Magnetization steps of spins 1 on a pair of 4-rings joined by one bond

All 8 sites have spin s = 1. H = Σ J Sᵢ·Sⱼ over 9 bonds:
J = 1 on 1–2, 1–4, 1–5, 2–3, 3–4, 5–6, 5–8, 6–7, 7–8
Bound the lowest energy E(S) of each total spin. With M the total Sᶻ, which M are provably the ground state's in H − hM?

Bounds on E(S) are rounded outwards (lower ones down, upper ones up), and the largest ε is rounded up. Gaps, steps and percentages come from the printed numbers.

The polarized state has E(8) = 9×1 = 9. A magnon Σ uᵢS⁻ᵢ lowers this by ε if εuᵢ = Σⱼ J sⱼ(uᵢ − uⱼ). Here Σⱼ J sⱼ is 3 on {1,5} and 2 on {2,3,4,6,7,8}, which leads to ε(ε − 2)³(ε − 4)(ε³ − 8ε² + 16ε − 4) = 0. The largest ε is the top root of ε³ − 8ε² + 16ε − 4, just under 4.9033. With each spin split into 2s spins 1/2, magnons are bosons whose hard cores and SᶻSᶻ repulsion (J > 0) only raise the energy, so E(8 − k) ≥ 9 − 4.9033k, and ε is the saturation field.

For S = 6, split H − 3.5M into solvable pieces, whose minima add up to a lower bound. S(A) sums the spins on the sites A, and a ⊗ b → c gives the sizes of two spins and of their sum. M′ is a piece's own M:
  S₁·S₅ − M′ is least at 1 ⊗ 1 → 0: −2 − 1×0 = −2
  0.5 S₂·S₃ − M′ is least at 1 ⊗ 1 → 1: 0.5×(−1) − 1×1 = −1.5; likewise S₃·S₄, S₆·S₇ and S₇·S₈
  0.5 S₁·S(2,4) − M′ is least at 1 ⊗ 2 → 1: 0.5×(−3) − 1×1 = −2.5; likewise S₅·S(6,8)
  0.5 S(1,3)·S(2,4) − 1.5M′ is least at 2 ⊗ 2 → 2: 0.5×(−3) − 1.5×2 = −4.5; likewise S(5,7)·S(6,8)
Bonds in several pieces get their full J: 2×0.5 = 1 on 1–2, 2–3 (and bonds equivalent by symmetry). The pieces' fields total 1.5 + 2×1 = 3.5 on every site. The sum is −2 − 4×1.5 − 2×2.5 − 2×4.5 = −22, so at M = S, E(S) ≥ −22 + 3.5S.

A moment bound minimizes ⟨H⟩ requiring only ⟨O†O⟩ ≥ 0 for spin polynomials O of a given degree (at degree 3, scalars and vectors on connected sites), and that S² acts as S(S+1) in the moments used. From degree 2 it also uses two facts about a sector's lowest state: ⟨[H, Sᵢ·Sⱼ×Sₖ]⟩ = 0, and ⟨[O, [H, O]]⟩ ≥ 0 for O = Σ c Sᵢ·Sⱼ. At S = 6 the sizes are 10 (<0.1 s), 109 (0.1 s) and 253 (0.2 s) moments. Certified bounds on E(S), with the pieces retuned for each S:
S | multiplets | magnons ≥ | pieces ≥ | degree 1 ≥ | degree 2 ≥ | degree 3 ≥ | trial ≤
7 | 7 | 4.096 | 4.000 | −2.864 | 3.990 | 4.096 | 4.097
6 | 28 | −0.807 | −1.000 | −6.726 | −0.222 | −0.064 | −0.039
5 | 76 | −5.710 | −4.500 | −10.004 | −3.760 | −3.590 | −3.544
4 | 154 | −10.614 | −8.000 | −12.714 | −6.696 | −6.521 | −6.465
3 | 238 | −15.517 | −10.000 | −14.862 | −9.051 | −8.886 | −8.829
2 | 280 | −20.420 | −12.000 | −16.454 | −10.825 | −10.692 | −10.636
1 | 232 | −25.324 | −12.500 | −17.494 | −11.997 | −11.918 | −11.882
0 | 91 | −30.227 | −13.000 | −18.001 | −12.528 | −12.510 | −12.508

Relative to the spectrum's width, about 9 + 12.508 = 21.508, the worst gaps to the trial energies are 82% for magnons (at S = 0), 7.1% for pieces (at S = 4), 32% for degree 1 (at S = 7), 1.1% for degree 2 (at S = 4) and 0.27% for degree 3 (at S = 3).

M = S is lowest wherever its trial energy − hS is below the lower bound − hS′ of every other spin S′. That proves these steps below saturation:
  M = 0 between h = 0 and −11.918 + 12.508 = 0.59
  M = 1 between h = −11.882 + 12.51 = 0.628 and −10.692 + 11.882 = 1.19
  M = 2 between h = −10.636 + 11.918 = 1.282 and −8.886 + 10.636 = 1.75
  M = 3 between h = −8.829 + 10.692 = 1.863 and −6.521 + 8.829 = 2.308
  M = 4 between h = −6.465 + 8.886 = 2.421 and −3.59 + 6.465 = 2.875
  M = 5 between h = −3.544 + 6.521 = 2.977 and −0.064 + 3.544 = 3.48
  M = 6 between h = −0.039 + 3.59 = 3.551 and 4.096 + 0.039 = 4.135
  M = 7 between h = 4.097 + 0.064 = 4.161 and 9 − 4.097 = 4.903
The widest of these, at 7/8 of the full M, spans 15% of the saturation field. The graph is bipartite, so Lieb–Mattis gives S = 0 at h = 0 without any numerics.